Two bosons and an impurity in a one-dimensional trap

Two identical bosons A of mass 1 and an atom B of mass 4 move on a continuous line, each in a harmonic trap with ħ = ω = 1. Pairs repel by gδ(x − x′), with g(AA) = 10 and g(AB) = 0.5. E is the lowest level of even parity of the internal motion, without the centre of mass's ½.

Bounds are rounded outwards (lower ones down, upper ones up). Gaps come from the printed numbers.

In mass-scaled coordinates this is a plane oscillator, where a pair of reduced mass μ makes a δ line of strength γ = g√μ: 10√(1/2) = 7.0711 for AA and 0.5√(4/5) = 0.44721 for AB. Each ordering fills a wedge of angle φ, with cos²φ = (1/2) × (4/5)/1² = 2/5 (50.768°) for AAB and cos²φ = (4/5) × (4/5)/4² = 1/25 (78.463°) for ABA. Free levels are 1, 3, 3, 5, 5, 5, 7, 7, …, and hard cores on all three pairs give 1 + 180°/78.463° in ABA, so 1 ≤ E ≤ 3.295.

In the free state with (0, 0) quanta along and across AA, √π V = 7.0711 + 2 × 0.44721 ≈ 7.966, so first order estimates 1 + 7.966/√π = 5.494, beyond even the hard-core value.

Weinstein weakens each line by letting it act on only n Hermite modes. With G their free resolvent, each negative eigenvalue of 1/γ + G(ε) is a level lifted above ε. Take ε = 2.05 and the mode exp(−x²/2), which leaves 1.55 for the motion across. On one line G = Γ(−0.525)/2Γ(−0.025) = 0.04374. Between lines √π G = Σⱼ C(2j, j) 4⁻ʲ cos²ʲφ/(2j + 1 − ε):
AA and AB: −1/1.05 + (1/5)/0.95 + (3/50)/2.95 + (1/50)/4.95 + (7/1000)/6.95 + …, so the whole series gives G = −0.40400
AB and the other AB: −1/1.05 + (1/50)/0.95 + (3/5000)/2.95 + 2.00×10⁻⁵/4.95 + 7.00×10⁻⁷/6.95 + …, so G = −0.52533.
On AA and the normalized sum of the AB modes (whose coupling to AA gains √2), 1/γ + G = [[0.14142 + 0.04374, −0.57134], [−0.57134, 2.23607 + 0.04374 − 0.52533]], with eigenvalues −0.00081 and 1.94. Of one free level under 2.05, none can stay, so E ≥ 2.05. At 2.1, [[0.228, −0.527], [−0.527, 1.823]] lifts zero of one, too few.

Rayleigh–Ritz with polynomials in each wedge's polar coordinates gives upper bounds. Gaps are relative to the shift from 1, about 1.15.
n | trial functions | lower | upper | gap | time
1 | 6 | 2.05 | 2.16 | 9.6% | 60 ms
2 | 15 | 2.134 | 2.146 | 1.0% | 70 ms
4 | 45 | 2.1429 | 2.1454 | 0.22% | 90 ms
8 | 91 | 2.14468 | 2.14535 | 0.058% | 0.13 s
16 | 191 | 2.14514 | 2.14535 | 0.018% | 0.26 s
32 | 305 | 2.145279 | 2.145348 | 0.0060% | 0.57 s
So 2.145279 ≤ E ≤ 2.145348. Eight modes give 1.424 without AA (whose trial ⟨V⟩ is 0.107) and 1.850 without AB (whose trial ⟨V⟩ is 0.253).

The same methods enclose the other low levels of this symmetry.
level | free | bounds (lower at n = 8) | all cores hard
second | 3 | [3.85234, 3.85248] | 1 + 180°/50.768° ≈ 4.546 in AAB
third | 3 | [4.0786, 4.0802] | 3 + 180°/78.463° ≈ 5.294 in ABA
fourth | 5 | [5.80394, 5.80431] | 3 + 180°/50.768° ≈ 6.546 in AAB
fifth | 5 | [6.0202, 6.0215] | 5 + 180°/78.463° ≈ 7.294 in ABA
sixth | 5 | [6.0401, 6.0417] | 1 + 540°/78.463° ≈ 7.882 in ABA

Scaling all couplings:
g(AA), g(AB) | lower at n = 16 | upper
1, 0.05 | 1.3520163 | 1.3520218
5, 0.25 | 1.89936 | 1.89947
20, 1 | 2.40706 | 2.40738
100, 5 | 3.00423 | 3.00445